Two-electron density-matrix bounds for dichlorine monoxide (Cl₂O), (4e, 4o)

The model geometry is C2v, with these bond lengths in Å: each Cl–O 1.71. Angle: Cl1–O–Cl2 112°. H is the Coulomb Hamiltonian of 4 electrons in the 4 natural orbitals of a ¹A₁ CASSCF/cc-pVDZ solution, with 19 inner orbitals (8 a₁, 2 a₂, 3 b₁, 6 b₂) kept full. This finite model is defined by its integrals in double precision, and its lower bounds say nothing about the continuum.

Orbitals (C2v labels; main atomic weights):
1 (b₂): σ(Cl–O); O 2p 52%, Cl 3p 47%
2 (a₁): σ(Cl–O); O 2p 61%, Cl 3p 37%
3 (a₁): σ*(Cl–O); Cl 3p 54%, O 2p 29%
4 (b₂): σ*(Cl–O); Cl 3p 50%, O 2p 42%

The determinant Φ with occupations |2200⟩ lies at −993.7106 hartree. E is H's lowest singlet eigenvalue, in millihartree (mEh) from there, and −E will be called the correlation energy. How closely does each positivity condition bound E, and what does it forbid?

Energy bounds are rounded outwards (lower ones down, upper ones up). The gaps and percentages that follow come from the printed numbers, and are rounded down where marked ≥.

⟨H⟩ is linear in the one- and two-electron density matrices (the moments), so its minimum under conditions that every state obeys is a lower bound, here certified in interval arithmetic. The minimizing moments are called the optimum. With annihilators a, occupations n = a†a and their total N, ⟨B†B⟩ ≥ 0 for any linear combination B of monomials aa (D), a†a† (Q) or a†a (G). For aaa (T1) or a†aa (T2), the three-electron terms cancel in ⟨B†B + BB†⟩ ≥ 0. The moments are spin-invariant, and obey the sum rules ⟨X(N − 4)⟩ = ⟨XS_z⟩ = 0 for X = 1 or a†a. So the 4 electrons form 3 singlet and 3 triplet pairs, as do the 4 holes. The 50 distinct moments fill blocks of these sizes.
operators | A₁ | B₂
D, Q, spin 0 | 6 | 4
D, Q, spin 1 | 2 | 4
G, spin 0 | 8 | 8
G, spin 1 | 8 | 8
T1, spin 1/2 | 10 | 10
T1, spin 3/2 | 2 | 2
T2, spin 1/2 | 32 | 32
T2, spin 3/2 | 12 | 12

H couples Φ by V = 236 mEh to a function with occupations |1111⟩ that lies Δ = 1394 above it, so those two alone reach about Δ/2 − √(V² + Δ²/4) = −39. Full CI (12 ¹A₁ functions) gives a state Ψ with the leading weights |2200⟩ 0.942, |1111⟩ 0.025, |2020⟩ 0.016, |0202⟩ 0.012, |0220⟩ 0.0028, |2002⟩ 0.0014 and occupations 1.943, 1.938, 0.065, 0.054. Ψ proves E ≤ −80.008 and is numerically exact, so a lower bound's gap to that is its own slack. Among cheaper upper bounds, CISD (9 functions) gives −77.3 and CISDT (11 functions) gives −77.4.

In the ladder, Pauli caps each spin orbital at one electron. An eigenvalue is the least value of a condition's mean square over B with coefficients of norm 1, and the last column has those below −10⁻⁵ of the next two conditions, at each optimum.
conditions | E ≥ | gap | gap over −E | seconds | eigenvalues
D | −403 | 322.992 | 404% | 0.02 | Q −0.88, G −1.9
D+Pauli | −403 | 322.992 | 404% | 0.02 | Q −0.88, G −1.9
DQ | −240.6 | 160.592 | 201% | 0.03 | G −0.45, T1 −0.20
DG | −83.63 | 3.622 | 4.5% | 0.03 | Q −0.019, T1 −0.011
DQG | −82.92 | 2.912 | 3.6% | 0.04 | T1 −0.0049, T2 −0.0087
DQG+T1 | −80.781 | 0.773 | 0.97% | 0.05 | T2 −0.00095
DQG+T2 | −80.273 | 0.265 | 0.33% | 0.08 | –
DQG+T1+T2 | −80.273 | 0.265 | 0.33% | 0.1 | –

The D+Pauli optimum violates Q, for example on orbitals 1, 2 [σ(Cl–O)]. Take B₁ = a†₁↑a†₁↓ and B₂ = a†₂↑a†₂↓.
rounded mean of | Ψ | D+Pauli
B₁†B₁ = (1−n₁↑)(1−n₁↓) = 1 − n₁↑ − n₁↓ + n₁↑n₁↓ | 0.016 | 0.530
B₂†B₂ = (1−n₂↑)(1−n₂↓) = 1 − n₂↑ − n₂↓ + n₂↑n₂↓ | 0.019 | 0.524
B₁†B₂ = a₁↓a₁↑a†₂↑a†₂↓ = a†₂↑a†₂↓a₁↓a₁↑ | 0.011 | −1.404
In the last column the cross term's size exceeds the Cauchy–Schwarz limit √(0.530×0.524) = 0.527. For B = B₁ + B₂, ⟨B†B⟩ = 0.530 + 0.524 − 2×1.404 = −1.754, against 0.057 in Ψ. In all, Q closes 50% of the D+Pauli gap. Imposing this 2×2 block alone gives E ≥ −323, or 49% of the gain from Q. All of Q on these 2 orbitals gives E ≥ −267.2, or 84% of that gain.

The DQ optimum violates G, for example on orbitals 1, 2 [σ(Cl–O)] and 3, 4 [σ*(Cl–O)]. Take B₁ = a†₃↓a₂↓, B₂ = a†₄↑a₁↑ and B₃ = a†₂↑a₃↑.
rounded mean of | Ψ | DQ
B₁†B₁ = n₂↓(1−n₃↓) = n₂↓ − n₂↓n₃↓ | 0.963 | 0.910
B₂†B₂ = n₁↑(1−n₄↑) = n₁↑ − n₁↑n₄↑ | 0.967 | 0.910
B₃†B₃ = (1−n₂↑)n₃↑ = n₃↑ − n₂↑n₃↑ | 0.026 | 0.090
B₁†B₂ = a†₂↓a₃↓a†₄↑a₁↑ = −a†₂↓a†₄↑a₃↓a₁↑ | −0.008 | 0.000
B₁†B₃ = a†₂↓a₃↓a†₂↑a₃↑ = a†₂↑a†₂↓a₃↓a₃↑ | −0.127 | −0.286
B₂†B₃ = a†₁↑a₄↑a†₂↑a₃↑ = −a†₁↑a†₂↑a₄↑a₃↑ | 0.033 | 0.285
For B = B₁ − B₂ + 3B₃, the last column gives ⟨B†B⟩ = 0.910 + 0.910 + 9×0.090 − 2×0.000 − 6×0.286 − 6×0.285 = −0.796, against 1.220 in Ψ. In all, G closes 98% of the DQ gap. Imposing this 3×3 block alone gives E ≥ −198.3, or 27% of the gain from G.

The DG optimum violates Q, for example on orbitals 1 [σ(Cl–O)] and 4 [σ*(Cl–O)]. Take B₁ = a†₄↑a†₄↓ and B₂ = a†₁↑a†₁↓.
rounded mean of | Ψ | DG
B₁†B₁ = (1−n₄↑)(1−n₄↓) = 1 − n₄↑ − n₄↓ + n₄↑n₄↓ | 0.961 | 0.962
B₂†B₂ = (1−n₁↑)(1−n₁↓) = 1 − n₁↑ − n₁↓ + n₁↑n₁↓ | 0.016 | 0.014
B₁†B₂ = a₄↓a₄↑a†₁↑a†₁↓ = a†₁↑a†₁↓a₄↓a₄↑ | −0.110 | −0.135
In the last column the cross term's size exceeds the Cauchy–Schwarz limit √(0.962×0.014) = 0.116. For B = B₁ + 6B₂, ⟨B†B⟩ = 0.962 + 36×0.014 − 12×0.135 = −0.154, against 0.217 in Ψ. In all, Q closes 20% of the DG gap. Imposing this 2×2 block alone gives E ≥ −83.45, or 25% of the gain from Q. All of Q on these 2 orbitals gives E ≥ −83.43, or 28% of that gain.

The DQG optimum violates T1, for example on orbitals 1, 2 [σ(Cl–O)] and 3 [σ*(Cl–O)]. Take B₁ = a₃↑a₁↓a₁↑ and B₂ = a₃↑a₂↓a₂↑ (braces are anticommutators).
rounded mean of | Ψ | DQG
{B₁†, B₁} = n₁↑n₁↓n₃↑ + (1−n₁↑)(1−n₁↓)(1−n₃↑) = 1 − n₁↑ − n₁↓ − n₃↑ + n₁↑n₁↓ + n₁↑n₃↑ + n₁↓n₃↑ | 0.0281 | 0.0317
{B₂†, B₂} = n₂↑n₂↓n₃↑ + (1−n₂↑)(1−n₂↓)(1−n₃↑) | 0.0042 | −0.0004
{B₁†, B₂} = [n₃↑ + (1−n₃↑)]a†₁↑a†₁↓a₂↓a₂↑ = a†₁↑a†₁↓a₂↓a₂↑ | 0.0108 | 0.0114
The last column's −0.0004 for B₂ is already impossible, and the cross term makes it worse. For B = B₁ − 2B₂, ⟨B†B + BB†⟩ = 0.0317 − 4×0.0004 − 4×0.0114 = −0.0155, against 0.0017 in Ψ. In all, T1 closes 73% of the DQG gap. Imposing this 2×2 block alone gives E ≥ −82.70, or 10% of the gain from T1. All of T1 on these 3 orbitals gives E ≥ −82.50, or 20% of that gain.

T2 closes 91% of the DQG gap. Its eigenvalue −0.0087 at that optimum belongs to B = 0.52 a†₁↓a₃↓a₂↑ − 0.43 a†₁↓a₃↑a₂↓ − 0.27 n₁↓a₄↑ + 0.26 n₂↑a₄↑ + 0.22 n₃↓a₄↑ + …

T2 closes 66% of the DQG+T1 gap. Its eigenvalue −0.00095 at that optimum belongs to B = 0.50 n₄↑a₁↑ + 0.34 n₄↓a₁↑ − 0.26 a†₃↑a₄↑a₂↑ − 0.25 a†₂↑a₃↑a₁↑ − 0.25 a†₂↓a₃↓a₁↑ + …

The optima's moments, here and above, are uncertified. In this selection, n with no arrow counts both spins, and S is an orbital's spin.
rounded mean of | Ψ | DQG+T1+T2 | DQG+T1 | DQG | DQ
n₁ | 1.943 | 1.943 | 1.942 | 1.941 | 1.820
n₂ | 1.938 | 1.937 | 1.937 | 1.932 | 1.821
n₃ | 0.065 | 0.065 | 0.065 | 0.068 | 0.179
n₄ | 0.054 | 0.055 | 0.056 | 0.059 | 0.180
a†₃↑a†₃↓a₂↓a₂↑ | −0.127 | −0.127 | −0.128 | −0.139 | −0.286
a†₄↑a†₄↓a₁↓a₁↑ | −0.110 | −0.112 | −0.113 | −0.122 | −0.285
a†₃↑a†₃↓a₁↓a₁↑ | −0.053 | −0.050 | −0.051 | −0.048 | −0.013
S₁·S₂ | −0.015 | −0.016 | −0.016 | −0.015 | 0.001
S₂·S₃ | −0.009 | −0.009 | −0.010 | −0.007 | 0.000

So −80.273 ≤ E ≤ −80.008. CISD provably holds at least 77.3/82.92 ≥ 93.2% of the correlation energy by DQG, and 77.3/80.273 ≥ 96.2% by DQG+T1+T2.